A sum of squares for an Anderson impurity model on two triangles that share a side

The operator cᵢσ removes an electron of spin σ, with nᵢσ = c†ᵢσcᵢσ and nᵢ = nᵢ↑ + nᵢ↓. Summing over both spins, over all sites and over the bonds 1–2, 1–3, 2–3, 2–4, 3–4, H = −Σ t(c†ᵢσcⱼσ + h.c.) + Σ U nᵢ↑nᵢ↓ + Σ ε nᵢ. There are N particles. Enclose the lowest eigenvalue E₀ for
  (a) t = 1; U = 4 on site 2 and 0 elsewhere; ε = −1 on site 2 and 0 elsewhere; N = 2
  (b) t = 1 on 2–3 and −1 elsewhere; U = 2 on site 2 and 0 elsewhere; ε = −1 on site 2 and 0 elsewhere; N = 2

Bounds are rounded outwards (lower ones down, upper ones up). Unless stated otherwise, percentages come from the rounded numbers as printed.

(a) The aim is to write the energy as a constant plus squares A†A, whose means cannot be negative. H is unchanged by complex conjugation, ↑ ↔ ↓ and the site permutation (1 4). Average the ground state over the group that these generate, and write ≃ between operators that then have equal means. Then H ≃ −2n₂↑ − 8c†₁↑c₂↑ − 8c†₁↑c₃↑ − 4c†₂↑c₃↑ + 4n₂↑n₂↓. Take
  A₁ = 3c₁↑ − 5c₂↑ + 3c₄↑ − 2n₂↓c₂↑
    A₁†A₁ = 9n₁↑ + 25n₂↑ + 9n₄↑ + 24n₂↑n₂↓ − (15c†₁↑c₂↑ − 9c†₁↑c₄↑ + 15c†₂↑c₄↑ + 6n₂↓c†₁↑c₂↑ + 6n₂↓c†₂↑c₄↑ + h.c.) ≃ 18n₁↑ + 25n₂↑ − 60c†₁↑c₂↑ + 18c†₁↑c₄↑ + 24n₂↑n₂↓ − 24n₂↑c†₁↓c₂↓
  A₂ = 3c†₁↑ + 5c†₂↑ + 4c†₃↑ + 3c†₄↑ − 2n₂↓c†₂↑
    A₂†A₂ = 59 − 9n₁↑ − 25n₂↑ − 16n₂↓ − 16n₃↑ − 9n₄↑ + 16n₂↑n₂↓ − (15c†₁↑c₂↑ + 12c†₁↑c₃↑ + 9c†₁↑c₄↑ + 20c†₂↑c₃↑ + 15c†₂↑c₄↑ + 12c†₃↑c₄↑ − 6n₂↓c†₁↑c₂↑ − 8n₂↓c†₂↑c₃↑ − 6n₂↓c†₂↑c₄↑ + h.c.) ≃ 59 − 18n₁↑ − 41n₂↑ − 16n₃↑ − 60c†₁↑c₂↑ − 48c†₁↑c₃↑ − 18c†₁↑c₄↑ − 40c†₂↑c₃↑ + 16n₂↑n₂↓ + 24n₂↑c†₁↓c₂↓ + 16n₂↑c†₂↓c₃↓
  A₃ = 4n₁↑ − 3c†₁↑c₃↑ (a G condition, as squares of one-body operators are called)
    A₃†A₃ = 16n₁↑ + 9n₃↑ − 9n₁↑n₃↑ − (12c†₁↑c₃↑ + h.c.) ≃ 16n₁↑ + 9n₃↑ − 24c†₁↑c₃↑ − 9n₁↑n₃↑
  A₄ = 5n₂↓ − 6c†₂↓c₃↓ + 4n₂↑n₂↓
    A₄†A₄ = 25n₂↓ + 36n₃↓ + 56n₂↑n₂↓ − 36n₂↓n₃↓ − (30c†₂↓c₃↓ + 24n₂↑c†₂↓c₃↓ + h.c.) ≃ 25n₂↑ + 36n₃↑ − 60c†₂↑c₃↑ + 56n₂↑n₂↓ − 36n₂↑n₃↑ − 48n₂↑c†₂↓c₃↓
  (Σn − 2) ≃ −2 + 4n₁↑ + 2n₂↑ + 2n₃↑, whose mean is 0
Let W = 3A₁†A₁ + 3A₂†A₂ + 9A₃†A₃ + A₄†A₄ − 36(Σn − 2), and compare it with the energy term by term:
operator | coefficient in W | in 45H
c†₁↑c₂↑ | 3·(−60) + 3·(−60) = −360 | −360
c†₁↑c₃↑ | 3·(−48) + 9·(−24) = −360 | −360
c†₂↑c₃↑ | 3·(−40) − 60 = −180 | −180
n₂↑n₂↓ | 3·24 + 3·16 + 56 = 176 | 180
n₂↑ | 3·25 + 3·(−41) + 25 − 36·2 = −95 | −90
n₁↑ | 3·18 + 3·(−18) + 9·16 − 36·4 = 0 | 0
c†₁↑c₄↑ | 3·18 + 3·(−18) = 0 | 0
n₂↑c†₁↓c₂↓ | 3·(−24) + 3·24 = 0 | 0
n₃↑ | 3·(−16) + 9·9 + 36 − 36·2 = −3 | 0
n₂↑c†₂↓c₃↓ | 3·16 − 48 = 0 | 0
n₁↑n₃↑ | 9·(−9) = −81 | 0
n₂↑n₃↑ | −36 | 0
1 | 3·59 − 36·(−2) = 249 | 0
So 45H ≃ W − 249 + 5n₂↑ + 3n₃↑ + 81n₁↑n₃↑ + 4n₂↑n₂↓ + 36n₂↑n₃↑. As ⟨W⟩ ≥ 0 and products of n's have means in [0, 1] and the other terms in [−½, ½], E₀ ≥ −83/15 ≥ −5.5334.

For an upper bound, fill the orbital (3, 4, 4, 3) with both spins. Then γᵢⱼ = ⟨c†ᵢcⱼ⟩ for one spin is the sum of vᵢvⱼ/|v|² over the orbitals v, so γ₁₁ = γ₄₄ = 9/50, γ₂₂ = γ₃₃ = γ₂₃ = 8/25, γ₁₂ = γ₁₃ = γ₂₄ = γ₃₄ = 6/25. By Wick's theorem, ⟨nᵢnⱼ⟩ = γᵢᵢγⱼⱼ − γᵢⱼ², without the last term for opposite spins, so ⟨n₂↑n₂↓⟩ = 64/625. This gives −16·(6/25) − 4·(8/25) = −128/25 from the hopping, 4·(64/625) = 256/625 from the interaction and −2·(8/25) = −16/25 from the site terms. So ⟨H⟩ = −5.3504.

Hence −5.5334 ≤ E₀ ≤ −5.3504, a gap of 3.6% of the energy that the trial state gains by hopping (5.12). Numerically (uncertified) E₀ ≈ −5.4476, so the upper bound has 53% of the slack. Of the unrounded lower bound's slack in the ground state, in shares rounded to add up, the squares in turn hold 16%, 13%, 1%, under 1%, and the leftover terms 70%.

(b) Average as before. Then H ≃ −2n₂↑ + 8c†₁↑c₂↑ + 8c†₁↑c₃↑ − 4c†₂↑c₃↑ + 2n₂↑n₂↓. Take
  A₁ = 1 + 9n₁↓ − 2n₂↓ + 7c†₁↓c₃↓ + c†₃↓c₁↓ (a G condition)
    A₁†A₁ = 1 + 100n₁↓ + 49n₃↓ − 36n₁↓n₂↓ − 50n₁↓n₃↓ + (71c†₁↓c₃↓ − 16n₂↓c†₁↓c₃↓ + h.c.) ≃ 1 + 100n₁↑ + 49n₃↑ + 142c†₁↑c₃↑ − 36n₁↑n₂↑ − 50n₁↑n₃↑ − 32n₂↑c†₁↑c₃↑
  A₂ = 3 − 3n₁↓ − n₂↑ + 3n₄↓ + 4c†₂↓c₁↓ − 2c†₃↓c₂↓ + 4c†₄↓c₂↓ + 2n₂↑n₂↓
    A₂†A₂ = 9 + 7n₁↓ − 5n₂↑ + 20n₂↓ + 27n₄↓ + 6n₁↓n₂↑ − 16n₁↓n₂↓ − 18n₁↓n₄↓ + 12n₂↑n₂↓ − 6n₂↑n₄↓ − 4n₂↓n₃↓ − 16n₂↓n₄↓ − 12n₁↓n₂↑n₂↓ + 12n₂↑n₂↓n₄↓ + (12c†₁↓c₂↓ − 6c†₂↓c₃↓ + 24c†₂↓c₄↓ + 6n₁↓c†₂↓c₃↓ − 12n₁↓c†₂↓c₄↓ + 4n₂↑c†₁↓c₂↓ + 2n₂↑c†₂↓c₃↓ − 4n₂↑c†₂↓c₄↓ + 8n₂↓c†₃↓c₄↓ + 12n₄↓c†₁↓c₂↓ − 6n₄↓c†₂↓c₃↓ + h.c.) ≃ 9 + 34n₁↑ + 15n₂↑ + 72c†₁↑c₂↑ − 12c†₂↑c₃↑ − 32n₁↑n₂↑ − 18n₁↑n₄↑ + 12n₂↑n₂↓ − 4n₂↑n₃↑ + 16n₂↑c†₁↑c₃↑ + 4n₂↑c†₂↓c₃↓
  A₃ = 6n₂↓ − 8c†₂↓c₃↓ + n₂↑n₂↓
    A₃†A₃ = 36n₂↓ + 64n₃↓ + 13n₂↑n₂↓ − 64n₂↓n₃↓ − (48c†₂↓c₃↓ + 8n₂↑c†₂↓c₃↓ + h.c.) ≃ 36n₂↑ + 64n₃↑ − 96c†₂↑c₃↑ + 13n₂↑n₂↓ − 64n₂↑n₃↑ − 16n₂↑c†₂↓c₃↓
  (Σn − 2) ≃ −2 + 4n₁↑ + 2n₂↑ + 2n₃↑, whose mean is 0
Let W = 2A₁†A₁ + 4A₂†A₂ + A₃†A₃ − 84(Σn − 2):
operator | in W | in 36H
c†₁↑c₂↑ | 4·72 = 288 | 288
c†₁↑c₃↑ | 2·142 = 284 | 288
c†₂↑c₃↑ | 4·(−12) − 96 = −144 | −144
n₂↑n₂↓ | 4·12 + 13 = 61 | 72
n₂↑ | 4·15 + 36 − 84·2 = −72 | −72
n₁↑ | 2·100 + 4·34 − 84·4 = 0 | 0
n₁↑n₂↑ | 2·(−36) + 4·(−32) = −200 | 0
n₂↑c†₁↑c₃↑ | 2·(−32) + 4·16 = 0 | 0
n₃↑ | 2·49 + 64 − 84·2 = −6 | 0
n₁↑n₃↑ | 2·(−50) = −100 | 0
n₁↑n₄↑ | 4·(−18) = −72 | 0
n₂↑c†₂↓c₃↓ | 4·4 − 16 = 0 | 0
n₂↑n₃↑ | 4·(−4) − 64 = −80 | 0
1 | 2 + 4·9 − 84·(−2) = 206 | 0
So 36H ≃ W − 206 + 6n₃↑ + 4c†₁↑c₃↑ + 200n₁↑n₂↑ + 100n₁↑n₃↑ + 72n₁↑n₄↑ + 11n₂↑n₂↓ + 80n₂↑n₃↑. Thus E₀ ≥ (−206 − 2)/36 = −52/9 ≥ −5.7778.

For an upper bound, fill the orbital (−3, 4, 4, −3) with both spins. Then γ₁₁ = γ₄₄ = 9/50, γ₂₂ = γ₃₃ = γ₂₃ = 8/25, γ₁₂ = γ₁₃ = γ₂₄ = γ₃₄ = −6/25. By Wick's theorem, ⟨n₂↑n₂↓⟩ = 64/625. This gives 16·(−6/25) − 4·(8/25) = −128/25 from the hopping, 2·(64/625) = 128/625 from the interaction and −2·(8/25) = −16/25 from the site terms. So ⟨H⟩ = −5.5552.

Hence −5.7778 ≤ E₀ ≤ −5.5552, a gap of 4.3% of the energy that the trial state gains by hopping (5.12). Numerically E₀ ≈ −5.5931, so the lower bound has 83% of the slack. The squares hold 23%, 13%, 6%, and the leftover terms 58%.